Building the Kantorovich potential of four electrons on 8 sites of a simple cubic lattice

A finite lattice model has four electrons, at most one per site. The sites are A (1,0,0), B (1,0,1), C (2,0,1), D (0,1,1), E (1,1,1), F (2,1,1), G (1,0,2), H (1,1,2). The softened Coulomb pair energy 240/(r + 1) is rounded to w = 120, 99, 88, 80, 74 at squared distances r² = 1, 2, 3, 4, 5. The mean occupations are ρ = A 0.4, B 0.6, C 0.9, D 0.3, E 0.4, F 0.6, G 0.4, H 0.4. A plan is a mixture of configurations (lists of occupied sites) with these means, and V is the least mean repulsion of any plan. No quantum state with these occupations has less.

The pair energies are
    B   C  D   E   F   G   H
A 120  99 88  99  88  80  74
B     120 99 120  99 120  99
C         74  99 120  99  88
D            120  80  88  99
E                120  99 120
F                     88  99
G                        120

Given any potential u on the sites, call a configuration's repulsion minus its sum of u its net energy. If c is the lowest of the 70 net energies, averaging gives V ≥ c + Σ u_i ρ_i. Start from the Hartree potential Σ_{j≠i} w_ij ρ_j, rounded: u = A 342, B 381, C 320, D 332, E 396, F 349, G 360, H 353. The lowest is AEFG, with c = 574 − 342 − 396 − 349 − 360 = −873, so V ≥ −873 + 1406 = 533.

If every lowest configuration has at most k electrons in a set S, but ρ(S) > k, raising u on S by δ gains δ(ρ(S) − k), until a fuller configuration ties. Each step scans many sets for an S with a large gain. It lists the configurations that are lowest, then one that ties with them soonest and its present net energy. A site written twice counts double, and is raised by 2δ.
1. S = BC has ρ = 1.5 but gets none from AEFG. BDFG has 1 there, at 574 − 381 − 332 − 349 − 360 = −848, so δ = 25. Now u = (342, 406, 345, 332, 396, 349, 360, 353), c = −873, V ≥ 570.5.
2. S = CF has ρ = 1.5 but gets 1 from AEFG, BDFG. BCDF has 2 there, at 592 − 406 − 345 − 332 − 349 = −840, so δ = 33. Now u = (342, 406, 378, 332, 396, 382, 360, 353), c = −906, V ≥ 587.
3. S = CH has ρ = 1.3 but gets at most 1 from AEFG, BCDF, BDFG. BCFH has 2 there, at 625 − 406 − 378 − 382 − 353 = −894, so δ = 12. Now u = (342, 406, 390, 332, 396, 382, 360, 365), c = −918, V ≥ 590.6.
4. S = BEG has ρ = 1.4 but gets 1 from BCDF, BCFH. ACEG has 2 there, at 575 − 342 − 390 − 396 − 360 = −913, so δ = 5. Now u = (342, 411, 390, 332, 401, 382, 365, 365), c = −923, V ≥ 592.6.
5. S = DGH has ρ = 1.1 but gets 1 from ACEG, BCDF, BCFH. CDFG has 2 there, at 549 − 390 − 332 − 382 − 365 = −920, so δ = 3. Now u = (342, 411, 390, 335, 401, 382, 368, 368), c = −926, V ≥ 592.9.
6. S = ADEFH has ρ = 2.1 but gets 2 from ACEG, BCDF, BCFH, CDFG. ABFH has 3 there, at 579 − 342 − 411 − 382 − 368 = −924, so δ = 2. Now u = (344, 411, 390, 337, 403, 384, 368, 370), c = −930, V ≥ 593.1.
7. S = DEH has ρ = 1.1 but gets 1 from ABFH, ACEG, BCDF, BCFH, CDFG. BCDH has 2 there, at 579 − 411 − 390 − 337 − 370 = −929, so δ = 1. Now u = (344, 411, 390, 338, 404, 384, 368, 371), c = −931, V ≥ 593.2.
8. S = DEEFH has ρ = 2.1 but gets 2 from ABFH, ACEG, BCDF, BCDH, BCFH, CDFG. ACEH has 3 there, at 579 − 344 − 390 − 404 − 371 = −930, so δ = 1. Now u = (344, 411, 390, 339, 406, 385, 368, 372), c = −933, V ≥ 593.3.

The lowest configurations can now be mixed into ρ, and such a plan attains the bound:
probability | configuration | repulsion | sum of u
0.3 | ACEG | 99 + 99 + 80 + 99 + 99 + 99 = 575 | 1508
0.2 | BCDF | 120 + 99 + 99 + 74 + 120 + 80 = 592 | 1525
0.2 | BCFH | 120 + 99 + 99 + 120 + 88 + 99 = 625 | 1558
0.1 | ABFH | 120 + 88 + 74 + 99 + 99 + 99 = 579 | 1512
0.1 | BCEH | 120 + 120 + 99 + 99 + 88 + 120 = 646 | 1579
0.1 | CDFG | 74 + 120 + 99 + 80 + 88 + 88 = 549 | 1482
Hence V = 0.3·575 + 0.2·592 + 0.2·625 + 0.1·579 + 0.1·646 + 0.1·549 = 593.3, which is 109.82 below the mean field, Σ_{i<j} w_ij ρ_i ρ_j = 703.12. Relative to that 109.82, the gap was 55% initially, 5.7% after step 2, 0.64% after step 4, 0.18% after step 6 and 0.091% after step 7.

Other starting points would have given:
trial potential | u, rounded | lowest | V ≥ | gap
zero | 0, 0, 0, 0, 0, 0, 0, 0 | ADFG | 512 | 74%
the Fermi–Amaldi potential, 3/4 of Σ_{j≠i} w_ij ρ_j | 256, 286, 240, 249, 297, 262, 270, 265 | ADFG | 529.7 | 58%
the potential of ρ less the one unit of charge nearest the site (its own first) | 270, 333, 308, 254, 324, 301, 288, 281 | ACEG | 584 | 8.5%